Orientation of bromogermane in 5 kV/cm and 10 GW/cm²

Treat bromogermane (SMILES [GeH3][Br]) as a rigid symmetric top with B = 2.302 GHz. A static field of 5 kV/cm acts on its dipole of 1.96 D, and a nonresonant laser of 10 GW/cm², polarized along that field, acts on its polarizability anisotropy of 2.8 Å³ (B3LYP/def2-SVPD). The coupling is 0.5034 GHz per D·kV/cm and 0.3163 GHz per Å³·GW/cm². In units of B, rounded, with constants dropped and nuclear spin ignored,

H = J² − 2.14 cos θ − 3.85 cos²θ,

where θ is the angle between axis and field. The angular momentum J has projection M = 1 on the field and K = 0 on the axis. Bound the lowest energy E in this sector, and its ⟨cos θ⟩. All claims are about this model, not about experiment.

Bounds, including derived ones and the tabulated min U and max U, are rounded outwards (lower ones down, upper ones up). Slacks come from the printed numbers.

Put c = cos θ and write the state's θ dependence as (1 − c²)^(1/2)f(c). Then H takes f to −(1 − c²)f″ + 4cf′ + (2 − 2.14c − 3.85c²)f. Dropping the derivatives gives E ≥ −3.99, from c = 1. The field-free state f = 1 has ⟨c⟩ = 0 and ⟨c²⟩ = 0.2, so E ≤ 1.2300.

For f = exp(∫W dc) the local energy is

U = 2 − 2.14c − 3.85c² + 4cW − (1 − c²)(W′ + W²),

and Barta's inequalities put E between its least and greatest values on [−1, 1]. The least is concave in W, so finding a good polynomial W is a convex problem.

W = 0.53 gives U ≈ 1.719 − 0.02c − 3.569c², with minima −1.83 at c = −1 and −1.87 at c = 1.

W = 0.62 + 0.72c gives U = 0.8956 − 0.5528c − 0.384c² + 0.8928c³ + 0.5184c⁴, with minima 0.690 at c = −1 and 0.667 at c = 0.5.

W = 0.6799 + 0.709c − 0.1866c² gives U ≈ 0.828736 − 0.011298c − 0.091678c² + 0.109097c³ + 0.214123c⁴ − 0.264599c⁵ + 0.03482c⁶, with minima 0.81926 at c = −0.45, 0.81922 at c = 0.45 and 0.81920 at c = 1.

In the table, Ritz's upper bound uses a polynomial f of one degree more than W. Degree 25 gives E ≤ 0.82624718, which is 0.404 below the field-free state's energy. Slack is the distance from min U up to that bound, relative to 0.404. The moments are those of the dual optimum, an uncertified distribution on the lowest points of U.

degree of W | min U | slack | max U | Ritz | ⟨c⟩ | ⟨c²⟩ | time
0 | −1.9 | 675% | 1.72 | 0.96 | 0.000 | 1.000 | 40 ms
1 | 0.66 | 41% | 1.37 | 0.8356 | 0.328 | 0.330 | 50 ms
2 | 0.8192 | 1.7% | 1.16 | 0.82692 | 0.284 | 0.281 | 80 ms
3 | 0.8192 | 1.7% | 1.16 | 0.826266 | 0.284 | 0.281 | 100 ms
5 | 0.82588 | 0.091% | 0.8323 | 0.82624719 | 0.288 | 0.276 | 100 ms
7 | 0.8262426 | 0.0011% | 0.8277 | 0.82624718 | 0.288 | 0.276 | 200 ms

The state of degree 25 has ⟨c⟩ = 0.289 and ⟨c²⟩ = 0.276. Altogether 0.8262426 ≤ E ≤ 0.82624718, or about 1.902 GHz for bromogermane. Ritz's bound is at least as close as Barta's in every row. The constant W = 2.14/4 would make U flat, and the bound exact, if the cos²θ coupling were W² ≈ 0.286 in place of 3.85.

E is concave in the coupling x = 2.14 of cos θ, with slope −⟨cos θ⟩. Lower bounds on either side (each from its own W), with the Ritz bound at x (rounded up), therefore enclose the slope. W of degree 0 gives E ≥ −2.1 at x = −7.86 and E ≥ −4.7 at 12.14, so (−2.1 − 0.9)/10 ≤ ⟨cos θ⟩ ≤ (0.9 + 4.7)/10, or −0.30 ≤ ⟨cos θ⟩ ≤ 0.56. W of degree 1 gives E ≥ 0.96 at x = 1.14 and E ≥ 0.31 at 3.14, so (0.96 − 0.83)/1 ≤ ⟨cos θ⟩ ≤ (0.83 − 0.31)/1, or 0.13 ≤ ⟨cos θ⟩ ≤ 0.52. W of degree 7 gives E ≥ 0.829122 at x = 2.13 and E ≥ 0.823352 at 2.15, so (0.829122 − 0.826248)/0.01 ≤ ⟨cos θ⟩ ≤ (0.826248 − 0.823352)/0.01, or 0.2874 ≤ ⟨cos θ⟩ ≤ 0.2896. The mean dipole of bromogermane along the field is between 0.5633 and 0.5677 D.

Gaps and ratios use the printed bounds unless stated. Intermediate decimals and uncertified values are each rounded from full precision. The final lower bound is the table's at degree 7.